The best shape of cluster for the spinless t–V model on the star lattice at n = 1/3

Spinless fermions move on an infinite two-dimensional lattice with sites A, B, C, D, E and F in each cell. Each cell's bonds, with the far end's cell offset in brackets, are of two types:
  α (in triangles): A–B, A–C, B–C, D–E, D–F, E–F
  β (between triangles): A–D, E–B(1,0), F–C(0,1)
Each site has three bonds.

  H = Σ_bonds [−t T_ij + V n_i n_j],

with T_ij = c†_i c_j + h.c. and n_i = c†_i c_i. Here t = 1 and V = 0.5. There are n = 1/3 fermions per site, or 2 per cell, and e is the ground-state energy per site.

Which of these clusters of five sites gives the highest lower bound on e? Sites are named by position, so B10 is site B of cell (1,0).
  (a) A00 B00 D00 F00 C01
  (b) A00 B00 C00 D00 E00
  (c) A00 D00 E00 F00 C01

Bounds are rounded outwards (lower ones down, upper ones up). Gaps come from the printed numbers.

Averaging a ground state over the lattice's symmetries keeps its energy and gives equivalent terms equal means. All sites are equivalent. So if a cluster operator h has the same total coefficient, for each type of term, as one cell of H − μ Σ n_i, then 6e − 2μ = ⟨h⟩, which is at least the lowest level λ of h over all sectors of particle number. Each bound has its own best μ, and a cluster's means refer to a mixture of the lowest states of h with the right density. A cell has six α bonds and three β bonds, so with the sites numbered as listed, equal weights are:
cluster | bonds | shape | weight of a bond (α, β) | of a site
(a) | α 12 34, β 13 45 | path | 3, 3/2 | 6/5
(b) | α 12 13 23 45, β 14 | triangle, two dangling sites | 3/2, 3 | 6/5
(c) | α 23 24 34, β 12 45 | triangle, two dangling sites | 2, 3/2 | 6/5

Upper bounds come from trial states. Uncorrelated sites, filled at random, have energy 1/12. A Hartree–Fock state with about equal densities on all sites gives e ≤ −0.7076. Separate strips holding 17/18 of the bonds, in matrix-product states of bond dimension 20, give e ≤ −0.6969. A gap is the distance from a lower bound to −0.7076, relative to the energy 1/12 + 0.7076 ≈ 0.7909 gained over the uncorrelated sites.

Each bound is at its best μ. N lists the particle numbers in one optimal mixture, with uncertified probabilities.
cluster | equal weights | optimized weights | gap | N | seconds
(a) | −0.9318 | −0.8657 | 20% | 1 (0.33), 2 (0.67) | <0.1
(b) | −0.8283 | −0.7751 | 8.5% | 1 (0.34), 2 (0.65), 3 (0.01) | <0.1
(c) | −0.7818 | −0.7519 | 5.6% | 1 (0.33), 2 (0.67) | <0.1

Cluster (c) is best either way. Here a cluster with more bonds always gives the better optimized bound. Reweighting helps (a) most, by 0.0661.

The weights of (a), at μ = −1.65, round to
  h = −2.37 T_12 − 3.63 T_34 − 2.29 T_13 − 0.71 T_45 + 1.35 n_1 n_2 + 1.65 n_3 n_4 + 0.98 n_1 n_3 + 0.52 n_4 n_5 + 2.45 n_1 + 1.42 n_2 + 3.25 n_3 + 2.5 n_4 + 0.28 n_5.
With 0, 1, 2, … fermions the lowest levels are about 0.00, −1.895, −1.893, −0.96, 4.64, 14.40. The proved minimum gives e ≥ [−1.8946 − 1.65 × 2]/6 ≥ −0.8658. A separate certificate, not shown, has less rounded coefficients, and its own minimum over all particle numbers gives −0.8657.

The weights of (b), at μ = −0.53, round to
  h = −4.76(T_12 + T_13)/2 − 0.08 T_23 − 1.16 T_45 − 3 T_14 + 2.61(n_1 n_2 + n_1 n_3)/2 + 0.18 n_2 n_3 + 0.21 n_4 n_5 + 1.5 n_1 n_4 + 2.29 n_1 − 1.2(n_2 + n_3)/2 + 1.26 n_4 + 0.83 n_5.
The levels are about 0.00, −3.588, −3.592, −3.595, −1.54, 7.68. The proved minimum gives e ≥ [−3.5949 − 0.53 × 2]/6 ≥ −0.7759. A separate certificate with less rounded coefficients gives −0.7751.

For (c), at μ = −0.25, h is the sum over rows of the coefficient times the average of the operators.
operators | equal share | mean at equal shares (uncertified) | optimized coefficient, rounded
T_ij on α bonds, total −6:
  T_23, T_34 | 2/3 | 0.59 | −2.58
  T_24 | 1/3 | 0.51 | −3.42
n_i n_j on α bonds, total 3:
  n_2 n_3, n_3 n_4 | 2/3 | 0.01 | 1.85
  n_2 n_4 | 1/3 | 0.07 | 1.15
n_i, total 1.5:
  n_1, n_5 | 2/5 | 0.32 | 0.46
  n_2, n_4 | 2/5 | 0.37 | 2.26
  n_3 | 1/5 | 0.28 | −1.22
The terms that leave no choice add −3(T_12 + T_45)/2 + 1.5(n_1 n_2 + n_4 n_5)/2.
The levels are about 0.00, −4.012, −4.010, −3.989, −1.71, 6.00. The proved minimum gives e ≥ [−4.0123 − 0.25 × 2]/6 ≥ −0.7521. A separate certificate with less rounded coefficients gives −0.7519. Equal weights let ⟨n_2⟩ exceed ⟨n_3⟩ by 0.09, and the optimum brings both to about 0.33.

The gap 0.0443 of (c) splits among the terms of H by the difference of their uncertified means:
term | coefficient per site | mean in the bound | in the best trial state | part of the gap
T_ij on α bonds | −1 | 0.5794 | 0.6018 | −0.0224
T_ij on β bonds | −0.5 | 0.4015 | 0.2781 | 0.0617
n_i n_j on α bonds | 0.5 | 0.0250 | 0.0206 | −0.0022
n_i n_j on β bonds | 0.25 | 0.0634 | 0.0918 | 0.0071
These approximate parts add up to 0.0442.

Two shapes can share H, each adding its own λ. Pairing (c) with (a) or (b) gains nothing at this precision.

Result: −0.7519 ≤ e ≤ −0.7076, a gap of 5.6%. The lower bound comes from the separate certificate for cluster (c).

With V set to zero, the optimized bounds become (a) −0.8820, (b) −0.8027 and (c) −0.7815, so the lead is unchanged.